Where Temple's bound loses for ¹Σ⁺, ³Σ⁺ and ³Π in ON¹³⁺ at R = 0.25 bohr

Two electrons move in the continuum around fixed nuclei: O and N are a distance R apart, where R = 0.25. In atomic units Ĥ = h₁ + h₂ + 1/r₁₂, with h = −∇²/2 − 8/r_O − 7/r_N. Energies omit the nuclear repulsion, 56/0.25 = 224. The point group is C∞v, of whose rotations about the z axis only multiples of 45° are used to sort the states. In each of the sectors ¹Σ⁺ (totally symmetric), ³Σ⁺ and ³Π (transforming like x), the levels are E₀ ≤ E₁ ≤ …, with each multiplet counted once. How is a trial function's residual spread over kinetic energy, and what does weighting it gain?

Bounds are rounded outwards (lower ones and ρ down, upper ones up), and gaps and percentages come from the printed numbers. Gaps, w and w·m are rounded up, and shares of ‖r‖² down.

Certified lower bounds on the levels of h include −64.175 (1σ), −36.912 (2σ), −24.456 (1π), −20.708 (3σ), −14.308 (4σ), −12.727 (2π) and −11.403 (3π). Their sums bound the levels of Ĥ, as the repulsion is positive. Bazley's projection, 1/r₁₂ ≥ (Q r₁₂ Q)⁻¹ with Q spanned by the pairs of 37 orbitals, restores part of it:

sector | some low configurations without repulsion | Bazley's E₀ ≥ | Bazley's E₁ ≥
¹Σ⁺ | (1σ)² −128.350, 1σ 2σ −101.087, 1σ 3σ −84.883 | −123.654 | −96.557
³Σ⁺ | 1σ 2σ −101.087, 1σ 3σ −84.883, 1σ 4σ −78.483 | −98.104 | −82.930
³Π | 1σ 1π −88.631, 1σ 2π −76.902, 1σ 3π −75.578 | −86.132 | −75.326

For a normalized ψ of K symmetrized correlated Gaussians, λ = ⟨Ĥ⟩ is an upper bound and r = (Ĥ − λ)ψ is the residual. If λ < ρ ≤ E₁, then (Ĥ − E₀)(Ĥ − ρ) ≥ 0, which gives Temple's E₀ ≥ λ − ‖r‖²/(ρ − λ). Even with half its kinetic energy, h is certified to stay above −96. So with T the electrons' kinetic energy and any s > 0, Ĥ + c ≥ (T + s)/2 for c = 192 + s/2. Dividing the product by Ĥ + c discounts the residual's short wavelengths, and gives the weighted bound E₀ ≥ λ − μ(ρ + c)/(ρ − λ) for a certified μ ≥ 2⟨r|(T + s)⁻¹|r⟩. Both norms are rounded up far enough to cover the rounding of λ.

Both norms come from m(t) = ⟨r|exp(−tT)|r⟩, in which kinetic energies above about 1/t are damped: ‖r‖² = m(0), and μ must be at least 2∫exp(−st)m(t)dt over t > 0. That integrand is convex, so trapezoids overestimate it, and any μ ≥ Σ w·m will do. The weight w is exp(−st) times the lengths of the intervals beside t, with 2/s for the unbounded one. Each sector's first table has m for several bases, and that sum for the largest, all rounded up. Its second compares some smaller bases' gaps with their error, estimated by the height δ of their λ above the best one.

¹Σ⁺ has ρ = −96.56, s = 50 and c = 217:

t | m, K = 16 | m, K = 64 | m, K = 256 | w | w·m
0 | 697 | 107 | 21.3 | 5.00×10⁻⁸ | 1.07×10⁻⁶
5×10⁻⁸ | not computed | not computed | 1.47 | 2.00×10⁻⁷ | 2.94×10⁻⁷
2×10⁻⁷ | not computed | not computed | 0.378 | 9.50×10⁻⁷ | 3.60×10⁻⁷
1×10⁻⁶ | not computed | 16.1 | 0.0953 | 4.80×10⁻⁶ | 4.58×10⁻⁷
5×10⁻⁶ | not computed | 6.81 | 0.0327 | 1.90×10⁻⁵ | 6.22×10⁻⁷
2×10⁻⁵ | 183 | 2.37 | 0.0133 | 9.50×10⁻⁵ | 1.27×10⁻⁶
0.0001 | 60.7 | 0.633 | 0.00468 | 0.000478 | 2.24×10⁻⁶
0.0005 | 17.0 | 0.150 | 0.00163 | 0.00186 | 3.04×10⁻⁶
0.002 | 3.96 | 0.0346 | 0.000449 | 0.00860 | 3.87×10⁻⁶
0.01 | 0.570 | 0.00388 | 4.27×10⁻⁵ | 0.0292 | 1.25×10⁻⁶

The sum is at most 1.45×10⁻⁵. With μ = 1.45×10⁻⁵ and λ = −123.2516402 the gap is 1.45×10⁻⁵·120.44/26.6916402 ≤ 0.0000655, against Temple's 21.3/26.6916402 ≤ 0.799. So E₀ ∈ [−123.2517057, −123.2516402].

K | λ | δ | ‖r‖² | μ | Temple gap/δ | weighted gap/δ
4 | −122.029 | 1.22 | 1980 | 2.36 | 64 | 9.1
8 | −122.928 | 0.324 | 1310 | 0.711 | 153 | 10
16 | −123.194 | 0.0576 | 697 | 0.144 | 454 | 11
32 | −123.2449 | 0.00674 | 312 | 0.0178 | 1735 | 12
64 | −123.25108 | 0.000560 | 107 | 0.00153 | 7159 | 12

³Σ⁺ has ρ = −82.93, s = 50 and c = 217:

t | m, K = 16 | m, K = 64 | m, K = 256 | w | w·m
0 | 896 | 131 | 22.1 | 2.00×10⁻⁷ | 4.42×10⁻⁶
2×10⁻⁷ | not computed | not computed | 0.925 | 1.00×10⁻⁶ | 9.25×10⁻⁷
1×10⁻⁶ | not computed | 27.9 | 0.254 | 4.80×10⁻⁶ | 1.22×10⁻⁶
5×10⁻⁶ | not computed | 9.10 | 0.0862 | 1.90×10⁻⁵ | 1.64×10⁻⁶
2×10⁻⁵ | 355 | 3.24 | 0.0314 | 9.50×10⁻⁵ | 2.99×10⁻⁶
0.0001 | 130 | 1.10 | 0.0104 | 0.000478 | 4.98×10⁻⁶
0.0005 | 30.1 | 0.306 | 0.00306 | 0.00186 | 5.70×10⁻⁶
0.002 | 7.79 | 0.0664 | 0.000771 | 0.00860 | 6.64×10⁻⁶
0.01 | 1.04 | 0.00733 | 6.27×10⁻⁵ | 0.0292 | 1.84×10⁻⁶

The sum is at most 3.04×10⁻⁵. With μ = 3.04×10⁻⁵ and λ = −98.020033 the gap is 3.04×10⁻⁵·134.07/15.090033 ≤ 0.000271, against Temple's 22.1/15.090033 ≤ 1.47. So E₀ ∈ [−98.020304, −98.020033].

K | λ | δ | ‖r‖² | μ | Temple gap/δ | weighted gap/δ
4 | −96.033 | 1.99 | 2270 | 3.64 | 87 | 19
8 | −97.383 | 0.637 | 1530 | 1.27 | 166 | 18
16 | −97.901 | 0.119 | 896 | 0.268 | 503 | 20
32 | −98.007 | 0.0130 | 387 | 0.0309 | 1974 | 21
64 | −98.0190 | 0.00103 | 131 | 0.00263 | 8429 | 23

³Π has ρ = −75.33, s = 50 and c = 217 (its Gaussians also reach ³Φ, which Bazley's bound puts above −70.302):

t | m, K = 16 | m, K = 64 | m, K = 256 | w | w·m
0 | 353 | 73.4 | 26.3 | 2.00×10⁻⁷ | 5.26×10⁻⁶
2×10⁻⁷ | not computed | not computed | 2.92 | 1.00×10⁻⁶ | 2.92×10⁻⁶
1×10⁻⁶ | not computed | 15.0 | 0.696 | 4.80×10⁻⁶ | 3.35×10⁻⁶
5×10⁻⁶ | not computed | 5.53 | 0.238 | 1.90×10⁻⁵ | 4.53×10⁻⁶
2×10⁻⁵ | 89.2 | 2.34 | 0.0932 | 9.50×10⁻⁵ | 8.86×10⁻⁶
0.0001 | 28.4 | 0.748 | 0.0342 | 0.000478 | 1.64×10⁻⁵
0.0005 | 9.12 | 0.214 | 0.0104 | 0.00186 | 1.94×10⁻⁵
0.002 | 2.95 | 0.0607 | 0.00277 | 0.00860 | 2.39×10⁻⁵
0.01 | 0.400 | 0.00863 | 0.000361 | 0.0292 | 1.06×10⁻⁵

The sum is at most 9.53×10⁻⁵. With μ = 9.53×10⁻⁵ and λ = −86.05705 the gap is 9.53×10⁻⁵·141.67/10.72705 ≤ 0.00126, against Temple's 26.3/10.72705 ≤ 2.46. So E₀ ∈ [−86.05831, −86.05705].

K | λ | δ | ‖r‖² | μ | Temple gap/δ | weighted gap/δ
1 | −80.091 | 5.97 | 1370 | 8.54 | 48 | 43
2 | −82.751 | 3.31 | 1370 | 4.98 | 56 | 29
4 | −84.968 | 1.09 | 1250 | 2.07 | 119 | 28
8 | −85.775 | 0.282 | 670 | 0.485 | 227 | 23
16 | −86.014 | 0.0431 | 353 | 0.0834 | 767 | 26

At most 2.72 m(t) of ‖r‖² can lie at kinetic energies T < 1/t, so the rest lies higher. That share is shown for the largest basis, using a lower bound on its ‖r‖². The table also gives the factors by which the error and the two norms fall as K grows, and the enclosure's width relative to the ionization energy (the ion's ground energy, from a separate trial function, less this level's upper bound: −64.162 + 123.251 = 59.089 for ¹Σ⁺, −64.162 + 98.020 = 33.858 for ³Σ⁺, −64.162 + 86.057 = 21.895 for ³Π).

sector | share of ‖r‖² | K | δ falls by | μ by | ‖r‖² by | width | seconds for the largest basis
¹Σ⁺ | 1 − 2.72·1.47/21.2 ≥ 81% at T > 20000000 | 16 → 64 | 103 | 94 | 6.5 | 0.00011% | 29
³Σ⁺ | 1 − 2.72·0.925/22.0 ≥ 88% at T > 5000000 | 16 → 64 | 116 | 102 | 6.8 | 0.00080% | 36
³Π | 1 − 2.72·0.696/26.1 ≥ 92% at T > 1000000 | 4 → 16 | 25 | 25 | 3.5 | 0.0058% | 58